Frustrating spins 1/2 and 5/2 on a centred wheel with 10 spokes

Sites 1…10 have spin s = 1/2; site 11 has spin s = 5/2. H = Σ J Sᵢ·Sⱼ over 20 bonds:
J = 4 on 1–10, 2–3, 3–4, 5–6, 6–7, 8–9
J = 1 on 1–11, 2–11, 4–11, 5–11, 7–11, 8–11
J = x on 1–2, 3–11, 4–5, 6–11, 7–8, 9–10, 9–11, 10–11
As x rises from 0, bound the first point x* at which the ground state's total spin changes.

Bounds are rounded outwards (lower ones down, upper ones up), and the intercepts and slopes of the states' lines are rounded up. Percentages come from the printed bounds.

Write H = A + xB. For x ≤ 0, Lieb–Mattis applies to the sublattices {1,2,4,5,7,8} and {3,6,9,10,11}, of spins 6×1/2 = 3 and 4×1/2 + 5/2 = 9/2, so S = 3/2. Let E be the lowest energy with S = 3/2, and F that of the other 7 sectors. Certified diagonalization (<0.1 s) gives, at x = 0:
S | multiplets | energy ≥ | slope ⟨B⟩ ≤
1/2 | 110 | −17.500 | 1.238
3/2 | 209 | −20.132 | 4.098
5/2 | 252 | −17.260 | 4.010
7/2 | 210 | −13.164 | 3.950
9/2 | 120 | −7.723 | 4.754
The 3 sectors left out have energy ≥ −1.567.

Split B into solvable pieces, with S(…) summing spins:
  0.5 S(9,10,11)² ≥ 0.5×(3/2)×(5/2) = 1.875
  S₁₁·S(3,6) ≥ −1×(5/2 + 1) = −3.5
  S₁·S₂ ≥ −(1/2)×(1/2 + 1) = −0.75; likewise S₇·S₈
  S₄·S₅ ≥ −(1/2)×(1/2 + 1) = −0.75
Subtract the squares' s(s+1) terms, 1×0.75 + 0.5×8.75 = 5.125. So B ≥ 1.875 − 3.5 − 2×0.75 − 0.75 − 5.125 = −9. By Weyl, F ≥ −17.5 − 9x while E's state at x = 0 gives E ≤ −20.131 + 4.098x, so x* ≥ 2.631/13.098 ≥ 0.200.

E and F are concave, so they lie above their chords and below their states' lines ⟨A⟩ + x⟨B⟩. The spin holds while one of E's lines is under F's chords, and has changed once one of F's lines is under E's chords. A coarse scan first finds the spin changed at x = 1.5, so start there.
x = 1.5: E ≥ −17.845 with line −14.838 − 2.004x, and F ≥ −17.916 (S = 1/2) with line −13.394 − 3.013x.
  −20.131 + 4.098x minus F's chord is −2.631 at 0 and 3.932 at 1.5, so x* ≥ 1.5×2.631/6.563 ≥ 0.60.
  −13.394 − 3.013x minus E's chord is 6.738 at 0 and −0.0685 at 1.5, so x* ≤ 1.5×6.738/6.8065 ≤ 1.49.
x = 1: E ≥ −17.508 with line −18.115 + 0.609x, and F ≥ −17.066 (S = 1/2) with line −16.36 − 0.704x.
  [0, 1] is safe: at worst, at 1, −17.506 < −17.066.
  −18.115 + 0.609x minus F's chord is −0.44 at 1 and 0.7145 at 1.5, so x* ≥ 1 + 0.5×0.44/1.1545 ≥ 1.19.
  −13.394 − 3.013x minus E's chord is 1.101 at 1 and −0.0685 at 1.5, so x* ≤ 1 + 0.5×1.101/1.1695 ≤ 1.48.
x = 1.3: E ≥ −17.553 with line −16.348 − 0.926x, and F ≥ −17.437 (S = 1/2) with line −15.029 − 1.852x.
  [1, 1.3] is safe: at worst, at 1.3, −17.551 < −17.437.
  −16.348 − 0.926x minus F's chord is −0.1148 at 1.3 and 0.179 at 1.5, so x* ≥ 1.3 + 0.2×0.1148/0.2938 ≥ 1.378.
  −13.394 − 3.013x minus E's chord is 0.2421 at 1.3 and −0.0685 at 1.5, so x* ≤ 1.3 + 0.2×0.2421/0.3106 ≤ 1.456.
x = 1.4: E ≥ −17.672 with line −15.625 − 1.461x, and F ≥ −17.648 (S = 1/2) with line −14.322 − 2.374x.
  [1.3, 1.4] is safe: at worst, at 1.4, −17.670 < −17.648.
  −15.625 − 1.461x minus F's chord is −0.0224 at 1.4 and 0.0995 at 1.5, so x* ≥ 1.4 + 0.1×0.0224/0.1219 ≥ 1.418.
  −14.322 − 2.374x minus E's chord is 0.0264 at 1.4 and −0.038 at 1.5, so x* ≤ 1.4 + 0.1×0.0264/0.0644 ≤ 1.441.
x = 1.45: E ≥ −17.7511 with line −15.2398 − 1.7319x, and F ≥ −17.7737 (S = 1/2) with line −13.8905 − 2.6779x.
  −15.625 − 1.461x minus F's chord is −0.0224 at 1.4 and 0.03025 at 1.45, so x* ≥ 1.4 + 0.05×0.0224/0.05265 ≥ 1.4212.
  −13.8905 − 2.6779x minus E's chord is 0.03244 at 1.4 and −0.022355 at 1.45, so x* ≤ 1.4 + 0.05×0.03244/0.054795 ≤ 1.4297.
x = 1.425: E ≥ −17.7095 with line −15.4348 − 1.5962x, and F ≥ −17.7087 (S = 1/2) with line −14.1141 − 2.5224x.
  [1.4, 1.425] is safe: at worst, at 1.425, −17.7093 < −17.7087.
  −15.4348 − 1.5962x minus F's chord is −0.000685 at 1.425 and 0.02441 at 1.45, so x* ≥ 1.425 + 0.025×0.000685/0.025095 ≥ 1.4256.
  −14.1141 − 2.5224x minus E's chord is 0.00098 at 1.425 and −0.02048 at 1.45, so x* ≤ 1.425 + 0.025×0.00098/0.02146 ≤ 1.4262.

So 1.4256 ≤ x* ≤ 1.4262. The width is 0.042% of the lower end, and Weyl's bound reached 14% of that end. To first order in x, S = 1/2 would cross at (−17.5 + 20.132)/(4.098 − 1.238) ≈ 0.920. Classical spins start to cant near 0.308. Further diagonalization finds a ground state with S = 1/2 at x = 1.43, 1.5, 2, 3, 5 and 10.